Temple's bound for LiH₄⁶⁺ as a centred trigonal pyramid

Nucleus 1 (charge 3) is at (0,0,0); nuclei 2–4 (charge 1) are at height z = 0, 1.5 from the z axis, at azimuths 0°, 120° and 240°; nucleus 5 (charge 1) is at (0,0,1.5). They are held fixed. An electron in ℝ³, at distances r₁, …, r₅ from them, has H = −½Δ − 3/r₁ − 1/r₂ − 1/r₃ − 1/r₄ − 1/r₅ in atomic units. We enclose its ground energy E from a trial function's mean ⟨H⟩ and variance σ².

Bounds are rounded outwards (lower ones down, upper ones up), and gaps come from the printed numbers. Each basis's ⟨H⟩ and Eckart's numerator are rounded up, and ρ and Eckart's denominator down.

The point group C₃v makes the sites within {2–4} equivalent. The distances, which the sums use unrounded, are
site | to 1 | to 2 | to 3 | to 4 | to 5 | others' charge/distance, summed | ⟨H⟩ in its 1s orbital
1 | 0 | 1.5 | 1.5 | 1.5 | 1.5 | 2.67 | −7.16
2 | 1.5 | 0 | 2.60 | 2.60 | 2.12 | 3.24 | −3.46
5 | 1.5 | 2.12 | 2.12 | 2.12 | 0 | 3.41 | −3.60

The ground state has no node, so the group leaves it unchanged, and all trial functions below are invariant too. If ρ is at most the next level of that symmetry, then ⟨(H−E)(H−ρ)⟩ ≥ 0, so E ≥ ⟨H⟩ − σ²/(ρ − ⟨H⟩) once ⟨H⟩ < ρ. Birman–Schwinger with N Sturmian shells on each of the 5 sites and a bounded tail certifies these floors under the first three such levels:
N | lowest | second | third | time
2 | −9.41 | −4.90 | −4.59 | 10 ms
4 | −7.64 | −3.96 | −3.53 | 10 ms
6 | −7.35 | −3.83 | −3.41 | 20 ms
8 | −7.26 | −3.80 | −3.38 | 60 ms
12 | −7.21 | −3.79 | −3.36 | 0.4 s
16 | −7.187 | −3.779 | −3.345 | 3.2 s
So take ρ = −3.78.

As a first trial function u, add up
2e^(−0.8r₁²) + 10e^(−4r₁²) + 8e^(−25r₁²).
With T = −½Δ and V = T − H, normalized u has ⟨T⟩ = 4.67, ⟨V⟩ = 11.78, ‖Tu‖² = 77.6, 2⟨Tu,Vu⟩ = 219.7 and ⟨V²⟩ = 213.1. So ⟨H⟩ is in [−7.11, −7.10] and σ² = ‖Hu‖² − ⟨H⟩² ≈ 77.6 − 219.7 + 213.1 − 50.5, from unrounded integrals, is at most 20.6, which gives E ≥ −7.11 − 20.6/3.32 ≥ −13.4.

Now give each site Gaussians with exponents 0.2×2.5ʲ, j = 0–31 for s, 1–10 for p, 1–6 for d and 2–4 for f, and keep their combinations of that symmetry; the interval integrals take 4.3 s. Temple uses the Ritz vector, and Lehmann's bound is Temple's maximized over the basis, which grows in j or in angular momentum, whichever gives the smaller σ². The split is the percentage of σ² within 0.04 of a site, from 0.04 to 0.4, and beyond 0.4 (uncertified).
basis | size | ⟨H⟩ | σ² ≤ | split | Temple | Lehmann | its gap/(−E)
s, j≤3 | 12 | −6.732 | 20.1 | 38/54/8 | −13.55 | −8.65 | 27%
s, j≤6 | 21 | −7.154 | 15.2 | 87/13/<1 | −11.66 | −8.32 | 16%
s, j≤10 | 33 | −7.167 | 3.08 | 98/1/1 | −8.08 | −7.71 | 7.6%
s, j≤15 | 48 | −7.1680 | 0.349 | 92/1/7 | −7.272 | −7.265 | 1.4%
s, j≤20 | 63 | −7.1680 | 0.0605 | 54/8/38 | −7.186 | −7.185 | 0.24%
s, j≤25 | 78 | −7.16801 | 0.0316 | 11/15/74 | −7.1774 | −7.1757 | 0.11%
sp, j≤25 | 118 | −7.17226 | 0.00642 | 52/7/41 | −7.1742 | −7.1740 | 0.024%
sp, j≤31 | 136 | −7.172261 | 0.00338 | 9/13/78 | −7.17326 | −7.17311 | 0.012%
spd, j≤31 | 166 | −7.172370 | 0.00173 | 19/15/66 | −7.17288 | −7.17275 | 0.0053%
spdf, j≤31 | 190 | −7.172412 | 0.000533 | 45/14/41 | −7.17257 | −7.17255 | 0.0019%
In the last row Temple's bound is 0.000533/3.39 ≈ 0.00016 under ⟨H⟩, and beats the Sturmian floor −7.187.

Raising the top exponent from 1907 to 186265 divides σ² by 8.8 and lifts Temple's bound by 0.81, while the unrounded ⟨H⟩ moves by 6×10⁻⁵. A missing cusp costs variance in proportion to (charge × ψ)² at the site. The best ψ has |ψ| = 2.9 at {1}, |ψ| = 0.054 at {2–4} and |ψ| = 0.061 at {5}, which, counting every site, predicts shares of 100%, <1% and <1%; within 0.04 of the sites, the row s, j≤10 has 100%, <1% and <1%. In the row s, j≤3, Lehmann's vector cuts Temple's error, measured from −7.172412, 4.3-fold although only 35% of it is the wanted state; 33% is the last row's second Ritz state, at −3.77.

Leaving out some of the 190 functions moves the two unrounded bounds as follows:
left out | ⟨H⟩ rises by | Lehmann falls by
j>10 | 6.1×10⁻⁵ | 0.10
exponents up to 0.5 | 0.00018 | 0.00020
p | 0.0014 | 0.00065
d | 4.7×10⁻⁵ | 0.00019
f | 4.2×10⁻⁵ | 0.00020
those on {1} | 1.2 | 0.67
those on {2–4} | 0.00045 | 0.0012
those on {5} | 0.00021 | 0.00021

With ρ = −4.9 from N = 2, Temple's last gap would be 0.00023 in place of 0.00016. Lehmann's method with two levels under ρ = −3.35 gives E ≥ −7.17253. Its floor for the second level of this symmetry, with the second Ritz value, puts that level in [−3.77574, −3.77481], which is [3.3966, 3.3978] above E. By Eckart's inequality, at most (⟨H⟩ − E)/(ρ − E) ≤ 0.00012/3.39 ≤ 3.6×10⁻⁵ of the last Ritz vector's squared norm lies outside the true state. Altogether −7.17253 ≤ E ≤ −7.172412.